Two protons and three neutrons in the 0g9/2 shell with J = 0 and J = 2 pairing: bounds on the lowest I = 1/2, T = 1/2 level

Two protons and three neutrons occupy one j = 9/2 orbit, a finite basis of 20 states, as in the simplest model of ⁸⁵Mo on a ⁸⁰Zr core. In MeV,
H = −n₀ − 0.25 n₂,
where n_J counts the pairs of angular momentum J = 0, …, 9 (isospin 1 for even J, 0 for odd). Bound E, the lowest of the five levels with total spin I = 1/2 and isospin T = 1/2.

Bounds are rounded outwards (lower ones down, upper ones up), and the certificate's collected terms down. Gaps and percentages come from the printed numbers.

⟨H⟩ depends only on the mean n_J ≥ 0, so minimizing it under any conditions that every state obeys bounds E from below. There are 5·4/2 = 10 pairs, so E ≥ 10·(−1) = −10. Written as a sum over pairs, T² fixes Y = n₀ + n₂ + n₄ + n₆ + n₈ at T(T + 1)/2 + 3·5·3/8 = 6. Likewise I² fixes X = 2 n₁ + 6 n₂ + 12 n₃ + 20 n₄ + 30 n₅ + 42 n₆ + 56 n₇ + 72 n₈ + 90 n₉ at I(I + 1) + 5·3·j(j + 1) = 3/4 + 1485/4 = 372. These sum rules give −5.84, at n₀ = 35/6, n₈ = 1/6 and n₉ = 4.

The square of the rank-k multipole operator (k = 2, …, 9) can't be negative. Recoupled into pairs, it is G_k = 5 + 2 Σ R_k(J) n_J ≥ 0, with R_k(J) = −10(−1)^J{9/2 9/2 J; 9/2 9/2 k} (a 6j symbol). The isovector one (k ≥ 1) is G′_k = 15 + 2 (Σ_(J even) − 3 Σ_(J odd)) R_k(J) n_J ≥ 0. The SO(5) quasi-spin Casimir gives n₀ = [(5 − v)(21 − v)/4 + t(t + 1) − 3/4]/10 at seniority v and reduced isospin t. State counting allows (v, t) = (3, 1/2) and (5, 1/2), with n₀ = 9/10 and 0, so n₀ ≤ 9/10.

Of these 18 inequalities the minimum violates seven. Each step imposes the violated one that raises the bound most. Only the closest runners-up are named, and bounds come from the unrounded minima.
1. Imposing n₀ ≤ 9/10 gives E ≥ −2.18, at n₀ = 9/10, n₂ = 51/10, n₇ ≈ 0.547 and n₉ ≈ 3.45. In its place, G₉ (which was −6.7) would give −3.84, G₅ (which was −6.4) would give −4.09 and G₇ (which was −6.7) would give −4.25.
2. G′₁ = 15 − (198 n₀ − 570 n₁ + 174 n₂ − 450 n₃ + 118 n₄ − 234 n₅ + 30 n₆ + 78 n₇ − 90 n₈ + 486 n₉)/99 is −13.1 there. Imposing G′₁ ≥ 0 gives E ≥ −1.87, at n₀ = 9/10, n₂ ≈ 3.87, n₇ ≈ 2.94, n₈ ≈ 1.23 and n₉ ≈ 1.06. In its place, G₉ (which was −2.4) would give −1.96.
3. G₃ = 5 − (6006 n₀ + 4550 n₁ + 2093 n₂ − 555 n₃ − 2429 n₄ − 2709 n₅ − 1120 n₆ + 1568 n₇ + 2940 n₈ − 1764 n₉)/3003 is −1.61 there. Imposing G₃ ≥ 0 gains nothing, but moves the minimum to n₀ = 9/10, n₁ ≈ 0.687, n₂ ≈ 3.87, n₃ ≈ 0.507, n₈ ≈ 1.23 and n₉ ≈ 2.81.
Now all 18 hold. For a certificate, subtract the conditions with rounded multipliers, collect terms, and give all 10 pairs the lowest coefficient:
H ≥ H − 0.7273 (9/10 − n₀) − 0.02344 G′₁ + 0.08523 (Y − 6) − 0.002841 (X − 372)
≥ −0.4607 − 0.1406 n₀ − 0.1407 n₁ − 0.1407 n₂ − 0.1407 n₃ + 0.0563 n₄ − 0.1407 n₅ − 0.0270 n₆ − 0.1407 n₇ − 0.1407 n₈ − 0.1407 n₉
≥ −0.4607 − 10·0.1407 ≥ −1.87.
Leaving out one group at a time, the linear program falls to −2.86 without seniority and to −1.96 without the G′_k, and can spare the even-rank G_k or the odd-rank G_k.

Trial states in this sector bound E from above. One of greatest G₂, with n_J ≈ 0.40, 0.49, 1.64, 0.46, 1.51, 1.04, 1.92, 0.15, 0.53, 1.85, gives E ≤ −0.81. The best I = 1/2, T = 1/2 vector in 356 determinants (80 ms), with n_J ≈ 0.87, 0.24, 0.63, 0.38, 2.20, 1.80, 1.02, 0.35, 1.27, 1.23, gives E ≤ −1.02. The best vector's excess of 0.85 MeV over −1.87 comes from the certificate's terms (multiplier times value in the unrounded state), led by 0.197·2.20 for n₄ (51%), 0.02344·11.4 for G′₁ (31%), 0.1137·1.02 for n₆ (14%) and 0.7273·0.0309 for (9/10 − n₀) (3%). The other 1% is rounding.

For O of the form a†a†a† (T1) or a†a†a (T2), the three-body terms of O†O + OO† ≥ 0 cancel, which leaves 49 matrix conditions on the n_J, of size ≤ 10. Another minimum of the linear program violates 13, above all T2 at rank 11/2 and isospin 1/2. That one implies −52 n₀ + 114 n₁ − 24 n₂ + 152 n₃ + 16 n₄ + 45 n₅ + 22 n₆ + 32 n₇ + 23 n₈ − 25 n₉ ≥ 0, where step 3 has −26, and this cut alone gives −1.87. With all 49, a minimum (uncertified) has n_J ≈ 0.90, 0.65, 3.14, 0.73, 0.39, 0.00, 0.45, 0.00, 1.12, 2.62.
conditions | E ≥ | gap | time
sum rules | −5.84 | 669% | <1 ms
linear program | −1.87 | 118% | 2 ms
+ T1 | −1.87 | 118% | 20 ms
+ T2 | −1.69 | 93% | 60 ms
Gaps to the upper bound are shares of the 0.72 MeV of binding below −0.30, the mean energy of all T = 1/2 states. So −1.69 ≤ E ≤ −1.02 MeV, with the lower bound from the T2 row, whose own certificate isn't printed.

For 5 nucleons and I = 1/2, each isospin has its own value of Y, and so its own two lower bounds and upper bound:
T | levels | linear program | + T1, T2 | E ≤
1/2 | 5 | −1.87 | −1.69 | −1.02
3/2 | 3 | −1.65 | −1.40 | −0.83
5/2 | 1 | −0.97 | −0.83 | −0.43
The best trial state has T = 1/2, but these figures don't exclude T = 3/2 as the lowest.